21 + 2 unequal charges on the sphere S² with the Gaussian core exp(−3r²)

23 classical particles lie on the unit sphere in ℝ³: 21 of kind A with charge q = 1 and 2 of kind B with charge q = 6. A pair at chord distance r has the energy qq′ times exp(−3r²). Enclose the lowest total energy E₀.

Bounds are rounded outwards (lower ones down, upper ones up). Unless stated otherwise, gaps come from the printed bounds, and shares of the gap are rounded so that they add up.

With t = x·y = 1 − r²/2, two unit charges have f(t) = exp(6t − 6). The zonal polynomials of S² are P₁ = t, P₂ = (3t² − 1)/2, P₃ = (5t³ − 3t)/2, P₄ = (35t⁴ − 30t² + 3)/8, … By the addition theorem, Σ_ij z_i z_j P_k(t_ij) ≥ 0 for any weights z.

First take z = q. Then any h = Σ c_k P_k ≤ f with c₁, c₂, … ≥ 0 gives E₀ ≥ [1089c₀ − 93h(1)]/2, as Σq = 33 and Σq² = 93. That is the Delsarte–Yudin problem for M = 363/31 ≈ 11.71 equal particles. If their low multipoles vanished, a particle's partners would have Σ t^j = M⟨t^j⟩ − 1, with the uniform average ⟨t^j⟩, that is −1, 2.9032, −1, 1.3419, −1, … The best h of degree m touches f at the nodes t of their Gauss or Radau rule, with weights w, and proves 46.5 Σ w f. The table uses the unrounded t and w.
m | t (w) | f(t) | lower bound
1 | −0.093 (10.71) | 0.001416 | 0.7
2 | −1 (2.59), 0.196 (8.12) | 6.144×10⁻⁶, 0.008035 | 3.0
3 | −0.643 (4.98), 0.384 (5.73) | 5.226×10⁻⁵, 0.02479 | 6.62
4 | −1 (0.95), −0.457 (4.82), 0.437 (4.94) | 6.144×10⁻⁶, 0.0001593, 0.03415 | 7.87

A single h touches f at the same t for all pairs, whatever their charges. Instead give pairs of the kinds a and b their own h_ab = c_ab + Σ G_k[a, b] P_k ≤ f. If the matrices G_k are positive semidefinite, each multipole term T_k = ½ Σ_ij q_i q_j G_k[a_i, a_j] P_k(t_ij) is nonnegative, and E is a constant plus Σ_pairs qq′(f − h_ab) + Σ T_k. A certificate of degree 4, checked in interval arithmetic, is
h_AA = 0.058 + 0.1621 P₁ + 0.1774 P₂ + 0.1341 P₃ + 0.0608 P₄
h_AB = 0.0376 + 0.0887 P₁ + 0.0865 P₂ + 0.0498 P₃ + 0.0144 P₄
h_BB = 0.0214 + 0.0486 P₁ + 0.0422 P₂ + 0.0185 P₃ + 0.0035 P₄
The G_k pass an exact positivity test, with determinants 1.0×10⁻⁵, 4.0×10⁻⁶, 8.1×10⁻⁷, 5.4×10⁻⁶. The constant is qq′c_ab for each pair, less ½q² Σ_k G_k[a, a] for each particle:
E₀ ≥ 210 × 0.058 + 252 × 0.0376 + 36 × 0.0214 − 10.5 × 0.5344 − 36 × 0.1128 = 12.7536.

Semidefinite programs give the best certificates. The middle columns are the dual optimum's nearest shell with at least 0.05 partners, as t (partners), and are uncertified.
degree | A around A | A around B | B around B | lower bound | seconds
1 | −0.012 (20) | −0.118 (21) | −0.223 (1) | 0.8 | 0.08
2 | 0.311 (15.24) | 0.161 (15.3) | 0.014 (1) | 3.8 | 0.1
4 | 0.645 (8.02) | 0.359 (9.7) | 0.18 (0.79) | 12.78 | 0.2
6 | 0.736 (5.42) | 0.427 (7.42) | 0.242 (1) | 15.364 | 0.3
8 | 0.762 (4.58) | 0.434 (6.91) | 0.272 (1) | 15.6907 | 0.4
13 | 0.763 (4.54) | 0.437 (6.83) | 0.273 (1) | 15.6995 | 0.8
22 | 0.764 (4.52) | 0.437 (6.83) | 0.273 (1) | 15.7000 | 1.5

The best of 800 numerical descents (point group Cs) has its nearest pairs in these ranges (up to four in a row).
pairs | t (partners) | energy of all such pairs
A around A | 0.83 to 0.72 (3.9), 0.62 to 0.53 (1.52), 0.38 to 0.13 (4.38), 0.06 to −0.01 (1.33) | 12.3411
A around B | 0.49 to 0.42 (6.5), −0.07 (1), −0.14 to −0.25 (6), −0.58 (1) | 3.0581
B around B | 0.24 (1) | 0.3857
So 15.7000 ≤ E₀ ≤ 15.7849. Relative to the upper bound, the gap is 50% with a single h of degree 4, and with matrices 95% at degree 1, 76% at 2, 19% at 4, 2.7% at 6, 0.60% at 8, 0.54% at 13 and 0.54% at 22.

From unrounded values, the last gap comes from T₈ (19%), T₆ (15%), f − h on AB pairs (14%), T₇ (11%) and other terms, each no larger (41% in all). In the degree-22 certificate, the top eigenvectors of G₁, G₂, …, times the charges, weight a B 3.14, 2.69, 1.95, 0.89, −0.4, −1.56, −1.78, −0.02 times as much as an A, against the charge ratio 6.